Conserved strings in an Ising–XXZ model on a triangle with a tail

Each site has a spin ½ with Pauli matrices X, Y, Z, and a string is a product of these. Find the lowest eigenvalue E₀, and the next, of
  (a) H = −Z₁Z₂ − Z₁Z₃ − Z₂Z₃ − Z₃Z₄ + 2X₁X₃ + 2Y₁Y₃
  (b) H = Z₁Z₂ + Z₁Z₃ + Z₂Z₃ + 3Z₃Z₄ + X₂X₃ + Y₂Y₃
  (c) H = 4Z₁Z₂ + 4Z₁Z₃ + 4Z₂Z₃ + 4Z₃Z₄ + 3X₃X₄ + 3Y₃Y₄ + X₁X₂ + Y₁Y₂
  (d) H = −2Z₁Z₂ − 2Z₁Z₃ − 2Z₂Z₃ − 2Z₃Z₄ + 3X₁X₂ + 3Y₁Y₂ + 3X₃X₄ + 3Y₃Y₄

Lower bounds are rounded down. Percentages come from the rounded numbers as printed.

(a) A sum Σ aP of mutually anticommuting strings squares to Σ a², so it is at least −√(Σ a²). Splitting the terms into such groups,
  2X₁X₃ − Z₂Z₃ ≥ −√(4 + 1) = −√5
  2Y₁Y₃ − Z₃Z₄ ≥ −√(4 + 1) = −√5
  −Z₁Z₂ − Z₁Z₃ ≥ −2 (term by term)
and E₀ ≥ −2 − 2√5 ≥ −6.4722.

The independent strings q₁ = Z₁Z₃ and q₂ = Z₁Z₂Z₃Z₄ commute with each other and with every term, so each can be set to ±1. Since Z₂Z₃ = q₁·Z₁Z₂, Z₃Z₄ = q₂·Z₁Z₂, Y₁Y₃ = −q₁·X₁X₃, Z₁Z₃ = q₁,
  H = −q₁ + (−1 − q₁ − q₂)Z₁Z₂ + (2 − 2q₁)X₁X₃.
Here Z₁Z₂ and X₁X₃ anticommute. In a sector their sum is traceless, and gives a square root with either sign.

Each row is a sector. Its lowest level is the constant, if any, minus the length of each vector of coefficients.
q₁ q₂ | constant | coefficients of Z₁Z₂, X₁X₃ | lowest level
+ + | −1 | (−3, 0) | −4
+ − | −1 | (−1, 0) | −2
− + | 1 | (−1, 4) | 1 − √17 ≈ −3.123
− − | 1 | (1, 4) | 1 − √17 ≈ −3.123

Each choice of the q's and of the roots' signs holds two states. So E₀ = −4, with two states. The next level is 1 − √17, and the gap is 5 − √17 ≈ 0.8769. The first bound was 62% too low.

(b) Grouping the terms,
  X₂X₃ + Z₁Z₃ ≥ −√(1 + 1) = −√2
  Y₂Y₃ + 3Z₃Z₄ ≥ −√(1 + 9) = −√10
  Z₁Z₂ + Z₂Z₃ ≥ −2 (term by term)
and E₀ ≥ −2 − √2 − √10 ≥ −6.5765.

The independent strings q₁ = Z₂Z₃ and q₂ = Z₁Z₂Z₃Z₄ commute with each other and with every term, so each can be set to ±1. Since Z₁Z₃ = q₁·Z₁Z₂, Z₃Z₄ = q₂·Z₁Z₂, Y₂Y₃ = −q₁·X₂X₃, Z₂Z₃ = q₁,
  H = q₁ + (1 + q₁ + 3q₂)Z₁Z₂ + (1 − q₁)X₂X₃.
Here Z₁Z₂ and X₂X₃ anticommute. In a sector their sum is traceless, and gives a square root with either sign.

q₁ q₂ | constant | coefficients of Z₁Z₂, X₂X₃ | lowest level
+ + | 1 | (5, 0) | −4
+ − | 1 | (−1, 0) | 0
− + | −1 | (3, 2) | −1 − √13 ≈ −4.606
− − | −1 | (−3, 2) | −1 − √13 ≈ −4.606

Each choice of the q's and of the roots' signs holds two states. So E₀ = −1 − √13 ≈ −4.6056, with four states. The next level is −4, and the gap is −3 + √13 ≈ 0.6056. The first bound was 43% too low.

(c) Grouping the terms,
  4Z₁Z₃ + 3X₃X₄ ≥ −√(16 + 9) = −5
  4Z₂Z₃ + 3Y₃Y₄ ≥ −√(16 + 9) = −5
  X₁X₂ + 4Z₁Z₂ + Y₁Y₂ + 4Z₃Z₄ ≥ −10 (term by term)
and E₀ ≥ −20.

The independent strings q₁ = Z₁Z₂, q₂ = Z₃Z₄ and q₃ = X₁X₂X₃X₄ commute with each other and with every term, so each can be set to ±1. Since Z₂Z₃ = q₁·Z₁Z₃, Y₃Y₄ = −q₂·X₃X₄, X₁X₂ = q₃·X₃X₄, Y₁Y₂ = −q₁q₃·X₃X₄, Z₁Z₂ = q₁, Z₃Z₄ = q₂,
  H = 4q₁ + 4q₂ + (4 + 4q₁)Z₁Z₃ + (3 − 3q₂ + q₃ − q₁q₃)X₃X₄.
Here Z₁Z₃ and X₃X₄ anticommute. In a sector their sum is traceless, and gives a square root with either sign.

q₁ q₂ q₃ | constant | coefficients of Z₁Z₃, X₃X₄ | lowest level
+ + + | 8 | (8, 0) | 0
+ + − | 8 | (8, 0) | 0
+ − + | 0 | (8, 6) | −10
+ − − | 0 | (8, 6) | −10
− + + | 0 | (0, 2) | −2
− + − | 0 | (0, −2) | −2
− − + | −8 | (0, 8) | −16
− − − | −8 | (0, 4) | −12

Each choice of the q's and of the roots' signs holds one state. So E₀ = −16, with one state. The next level is −12, and the gap is 4. The first bound was 25% too low.

(d) Grouping the terms,
  −2Z₁Z₃ + 3X₃X₄ ≥ −√(4 + 9) = −√13
  −2Z₂Z₃ + 3Y₃Y₄ ≥ −√(4 + 9) = −√13
  3X₁X₂ − 2Z₁Z₂ + 3Y₁Y₂ − 2Z₃Z₄ ≥ −10 (term by term)
and E₀ ≥ −10 − 2√13 ≥ −17.2112.

Since Z₂Z₃ = q₁·Z₁Z₃, Y₁Y₂ = −q₁·X₁X₂, X₃X₄ = q₃·X₁X₂, Y₃Y₄ = −q₂q₃·X₁X₂, Z₁Z₂ = q₁, Z₃Z₄ = q₂,
  H = −2q₁ − 2q₂ + (−2 − 2q₁)Z₁Z₃ + (3 − 3q₁ + 3q₃ − 3q₂q₃)X₁X₂.
Here Z₁Z₃ and X₁X₂ anticommute. In a sector their sum is traceless, and gives a square root with either sign.

q₁ q₂ q₃ | constant | coefficients of Z₁Z₃, X₁X₂ | lowest level
+ + + | −4 | (−4, 0) | −8
+ + − | −4 | (−4, 0) | −8
+ − + | 0 | (−4, 6) | −2√13 ≈ −7.211
+ − − | 0 | (−4, −6) | −2√13 ≈ −7.211
− + + | 0 | (0, 6) | −6
− + − | 0 | (0, 6) | −6
− − + | 4 | (0, 12) | −8
− − − | 4 | (0, 0) | 4

Each choice of the q's and of the roots' signs holds one state. So E₀ = −8, with three states. The next level is −2√13, and the gap is 8 − 2√13 ≈ 0.7889. The first bound was 115% too low.